Intensity-dependent Rabi model with a Kerr term: can a converged truncation be trusted?

A doublet (σz = ±1, σ₊ = σ₋† = |↑⟩⟨↓|) couples to an untruncated oscillator a. In units of a's quantum,
H = a†a + 4σz + 0.0002a†²a² + 0.52(a√(a†a) + √(a†a)a†)(σ₊ + σ₋).
Among the states that H connects to |0,↓⟩ (no quanta), the lowest level seems to settle when a few are kept. Is that plateau the sector's ground energy?

Bounds are rounded outwards (lower ones down, upper ones up). Gaps and percentages come from the printed numbers, and the percentage for the plateau is rounded up.

a√(a†a)σ₊ annihilates |0,↓⟩, and √(a†a)a†σ₊ and √(a†a)a†σ₋ alternately generate |0,↓⟩, |1,↑⟩, |2,↓⟩, |3,↑⟩, |4,↓⟩, …. In this chain d(n) = ⟨n|H|n⟩ and β(n) = ⟨n−1|H|n⟩², counting sites from 0.
|2j,↓⟩: d(2j) = 2j − 4 + 0.0002(2j)(2j−1) = 0.0008j² + 1.9996j − 4, β(2j) = 0.2704(2j)².
|2j+1,↑⟩: d(2j+1) = (2j+1) + 4 + 0.0002(2j+1)(2j) = 0.0008j² + 2.0004j + 5, β(2j+1) = 0.2704(2j+1)².
Thus d = −4, 5, −1.9996, 7.0012, 0.0024, 9.004, 2.006, 11.0084, … and β = 0, 0.2704, 1.0816, 2.4336, 4.3264, 6.76, 9.7344, 13.2496, ….

Cut after sites 1, 2, 3, 4, 6 and 8, the chain gives the upper bounds −4.02994481, −4.03181331, −4.03205648, −4.03208648, −4.03209240 and −4.03209261.

Further along, a flat wave of alternating sign has about this energy:
n | (d(n) + d(n+1))/2 | β(n+1) | β(n+2) | mean d minus both √β
2 | 2.5008 | 2.4336 | 4.3264 | −1.14
4 | 4.5032 | 6.76 | 9.7344 | −1.22
10 | 10.52 | 32.7184 | 38.9376 | −1.44
20 | 20.58 | 119.2464 | 130.8736 | −1.78
40 | 40.82 | 454.5424 | 476.9856 | −2.34
100 | 102.5 | 2758.3504 | 2813.2416 | −3.06
200 | 208.5 | 10924.4304 | 11033.4016 | −1.06
400 | 432.5 | 43480.5904 | 43697.7216 | 14.9

For any weight q > 0, a link can lower the energy by at most qψ(n)² + (β/q)ψ(n−1)², by a completed square. So H ≥ diag R, with R(n) = d(n) − q(n) − β(n+1)/q(n+1) and q(0) = 0. The weights q(2j) = 0.5(2j) and q(2j+1) = 0.52(2j+1) give
R(2j) = 0.0008j² + 1.9996j − 4 − 0.5(2j) − 0.52(2j+1) = 0.0008j² − 0.0404j − 4.52,
R(2j+1) = 0.0008j² + 2.0004j + 5 − 0.52(2j+1) − 0.5408(2j+2) = 0.0008j² − 0.1212j + 3.3984.
So the lowest energy is E ≥ R(50) = −5.03.

Now keep up to 121 sites exact. Positive Schur pivots on those sites prove each lower bound. With S = d(0) − E ≈ 0.0321:
last site kept | lower (pivots) | upper (chain cut there) | gap/S | time
15 | −5.03 (tail) | −4.03 | 31 | 5 ms
29 | −5.03 (tail) | −4.03 | 31 | 6 ms
48 | −5.03 (tail) | −4.03 | 31 | 8 ms
70 | −4.94 (tail) | −4.03 | 28 | 10 ms
94 | −4.62 (tail) | −4.03 | 18 | 10 ms
120 | −4.0320926317 | −4.0320926316 | 3.1e-9 | 20 ms
(tail): set by the least R further out.

So the plateau is the lowest level, to within 0.00007% of S. The last trial state peaks on site 0, |0,↓⟩, with ⟨a†a⟩ ≈ 0.00652 and ⟨σz⟩ ≈ −0.992 (uncertified). The first bound is short by 3109% of S.